Two-sided bounds on the ionization energies of aminoborane

Aminoborane, H₂BNH₂, has the twofold axis z pointing from B to N, and its two ends twisted by τ from the planar (yz) form. It has B–H = 1.21 Å, B–N = 1.39 Å, N–H′ = 1.01 Å, ∠HBN = 119°, ∠H′NB = 123° and τ = 0°. Ĥ is the Coulomb Hamiltonian of 10 electrons (6 more are frozen) in 9 orbitals: 4a₁² 1b₂² 5a₁² 2b₂² 1b₁² of Hartree–Fock (RHF) in cc-pVDZ, and the lowest 4 of the 6 virtual combinations closest to the STO-3G space. Its rounded integrals define a finite-basis problem, not the continuum one. Energies are in eV, with totals counted from E(RHF) = −81.499 Eh. The Fock levels are 4a₁ −19.38 (43% on N), 1b₂ −18.50 (54% on N), 5a₁ −14.87 (39% on B), 2b₂ −12.41 (54% on H), 1b₁ −11.84 (84% on N), 2b₁ 8.03 (84% on B), 6a₁ 14.95 (54% on H′), 3b₂ 15.64 (43% on H′) and 7a₁ 17.52 (53% on B). Percentages are uncertified weights of orbitals on sets of like atoms and, below, of vectors in excitations i → a of the RHF determinant (only the largest are listed).

ψ is the lowest of 1408 ¹A₁ states (in C₂v). Bound the vertical ionization energies I₁ ≤ I₂ ≤ …, counted within each symmetry, to ²B₁, ²B₂ and ²A₁ states of H₂BNH₂⁺ in the same orbitals, with trial spaces of up to n + 1 holes and n particles (1h, 2h1p, …) and sharp floors under higher levels. Bounds are rounded outwards. Widths are taken from the printed bounds; other table entries, intermediate steps and diagnostics use unrounded values.

As exceptions, the intervals for I + ε and comparisons between bounds come from the printed numbers. In the tables, the Ritz value θ₁ is an upper bound, and so is rounded up.

A converged Temple bound fixes ψ's energy at −1.0286. Counted from there, Ritz values θ_j are upper bounds on I_j. Let W be the Gram matrix of their residuals, with W₁₁ = σ₁². Let β_m be level m + 1, rounded down after an untimed diagonalization and proved by a Cholesky factorization, so that I_(m+1) ≥ β_m. If θ_m < β_m, the eigenvalues of the m×m matrix θ_j δ_jk − W_jk/√((β_m − θ_j)(β_m − θ_k)) are lower bounds on I₁ to I_m (Lehmann; Temple for m = 1).

²B₁ has 2168 states, beginning with 94% 1b₁ hole, 76% 2b₂² → 2b₁, 60% 1b₂ 2b₂ → 2b₁ and 68% 1b₂ 2b₂ → 2b₁, and β₁ = 21.89, β₂ = 25.55 and β₃ = 25.76. The bare 1b₁ hole has θ = 11.840 + 1.029, and 41% of its variance is from 2h1p terms; its largest part is 19% 1b₂ 1b₁ → 3b₂. At 2h1p, θ₁ = 11.793, θ₂ = 23.037, W₁₁ = 32.24, W₂₂ = 35.91 and |W₁₂| = 0.7395. Temple gives I₁ ≥ 11.793 − 32.24/(21.89 − 11.793) ≈ 8.60. For m = 2 the diagonal is 11.793 − 32.24/13.757 = 9.45 and 23.037 − 35.91/2.513 = 8.75, and the coupling 0.7395/√(13.757×2.513) = 0.126, so I₁ ≥ 8.72 and I₂ ≥ 9.47.
space | size | ms | θ₁ | σ₁ | I₁ ≥ (m = 1) | I₁ ≥ (m = 2) | I₁ ≥ (m = 3) | I₂ without β₁
1h | 1 | 5 | 12.87 | 7.98 | 5.81 | – | – | –
2h1p | 22 | 14 | 11.80 | 5.68 | 8.60 | 8.72 | – | [9.47, 23.04]
3h2p | 190 | 17 | 11.13 | 1.88 | 10.79 | 10.87 | – | [15.44, 22.38]
4h3p | 711 | 62 | 11.082 | 0.774 | 11.026 | 11.040 | 11.040 | [21.61, 21.92]
5h4p | 1457 | 390 | 11.0753 | 0.182 | 11.0721 | 11.0729 | 11.0729 | [21.837, 21.899]
6h5p | 1978 | 1200 | 11.0750 | 0.0487 | 11.0747 | 11.0748 | 11.0748 | [21.8955, 21.8964]
At 5h4p, m = 3 is 1.3 times as tight as Temple.

²B₂ has 2252 states, beginning with 92% 2b₂ hole, 86% 1b₂ hole, 90% 2b₂ 1b₁ → 2b₁ and 81% 2b₂ 1b₁ → 2b₁, and β₁ = 17.67, β₂ = 18.39 and β₃ = 22.04. The bare 2b₂ hole has θ = 12.407 + 1.029, and 33% of its variance is from 2h1p terms; its largest part is 10% 1b₂² 2b₂ → 3b₂². At 2h1p, Temple gives I₁ ≥ 12.587 − 6.150²/(17.67 − 12.587) ≈ 5.14.
space | size | ms | θ₁ | σ₁ | I₁ ≥ (m = 1) | I₁ ≥ (m = 2) | I₁ ≥ (m = 3) | I₂ without β₁
1h | 2 | 10 | 13.44 | 7.40 | 0.51 | – | – | ≤ 19.53
2h1p | 31 | 14 | 12.59 | 6.15 | 5.14 | −1529 | −2.70 | [8.39, 18.38]
3h2p | 215 | 18 | 11.67 | 1.93 | 11.04 | 10.76 | 10.16 | [11.90, 17.75]
4h3p | 744 | 64 | 11.63 | 1.11 | 11.41 | 11.43 | 11.50 | [17.53, 17.69]
5h4p | 1508 | 500 | 11.6068 | 0.211 | 11.5993 | 11.6001 | 11.6024 | [17.664, 17.675]
6h5p | 2037 | 1200 | 11.6064 | 0.0915 | 11.6049 | 11.6051 | 11.6055 | [17.6735, 17.6744]
At 5h4p, m = 3 is 1.7 times as tight as Temple. At 2h1p, m = 2 is 210 times looser than Temple.

²A₁ has 2256 states, beginning with 92% 5a₁ hole, 85% 4a₁ hole, 84% 5a₁ 1b₁ → 2b₁ and 77% 5a₁ 1b₁ → 2b₁, and β₁ = 18.26, β₂ = 21.94 and β₃ = 24.86. The bare 5a₁ hole has θ = 14.873 + 1.029, and 37% of its variance is from 2h1p terms; its largest part is 9.9% 1b₂² 5a₁ → 3b₂². At 2h1p, Temple gives I₁ ≥ 14.937 − 5.773²/(18.26 − 14.937) ≈ 4.90.
space | size | ms | θ₁ | σ₁ | I₁ ≥ (m = 1) | I₁ ≥ (m = 2) | I₁ ≥ (m = 3) | I₂ without β₁
1h | 2 | 9 | 15.91 | 7.45 | −7.64 | −18.17 | – | [7.09, 20.41]
2h1p | 32 | 14 | 14.94 | 5.77 | 4.90 | 7.86 | −2.20 | [11.53, 19.09]
3h2p | 214 | 16 | 14.14 | 1.91 | 13.25 | 13.66 | 13.22 | [16.96, 18.36]
4h3p | 748 | 62 | 14.086 | 0.967 | 13.861 | 13.964 | 13.997 | [18.14, 18.28]
5h4p | 1508 | 420 | 14.0733 | 0.203 | 14.0634 | 14.0680 | 14.0694 | [18.2555, 18.2642]
6h5p | 2042 | 1200 | 14.0729 | 0.0727 | 14.0716 | 14.0722 | 14.0723 | [18.2628, 18.2637]
At 5h4p, m = 3 is 2.5 times as tight as Temple. At 2h1p, m = 3 is 1.7 times looser than Temple.

The best bounds, including those from β, compare with Koopmans' theorem (ε is the Fock level, as rounded) as follows, for the distinct tabulated levels enclosed to within 2 eV:
state | largest part | I | width/I | Koopmans' −ε | I + ε
1 ²B₁ | 94% 1b₁ hole | [11.0748, 11.0750] | 0.0018% | 11.84 | [−0.7652, −0.7650]
1 ²B₂ | 92% 2b₂ hole | [11.6055, 11.6064] | 0.0078% | 12.41 | [−0.8045, −0.8036]
1 ²A₁ | 92% 5a₁ hole | [14.0723, 14.0729] | 0.0043% | 14.87 | [−0.7977, −0.7971]
2 ²B₂ | 86% 1b₂ hole | [17.6735, 17.6744] | 0.0051% | 18.50 | [−0.8265, −0.8256]
2 ²A₁ | 85% 4a₁ hole | [18.2628, 18.2637] | 0.0049% | 19.38 | [−1.1172, −1.1163]
2 ²B₁ | 76% 2b₂² → 2b₁ | [21.8955, 21.8964] | 0.0041% | – | –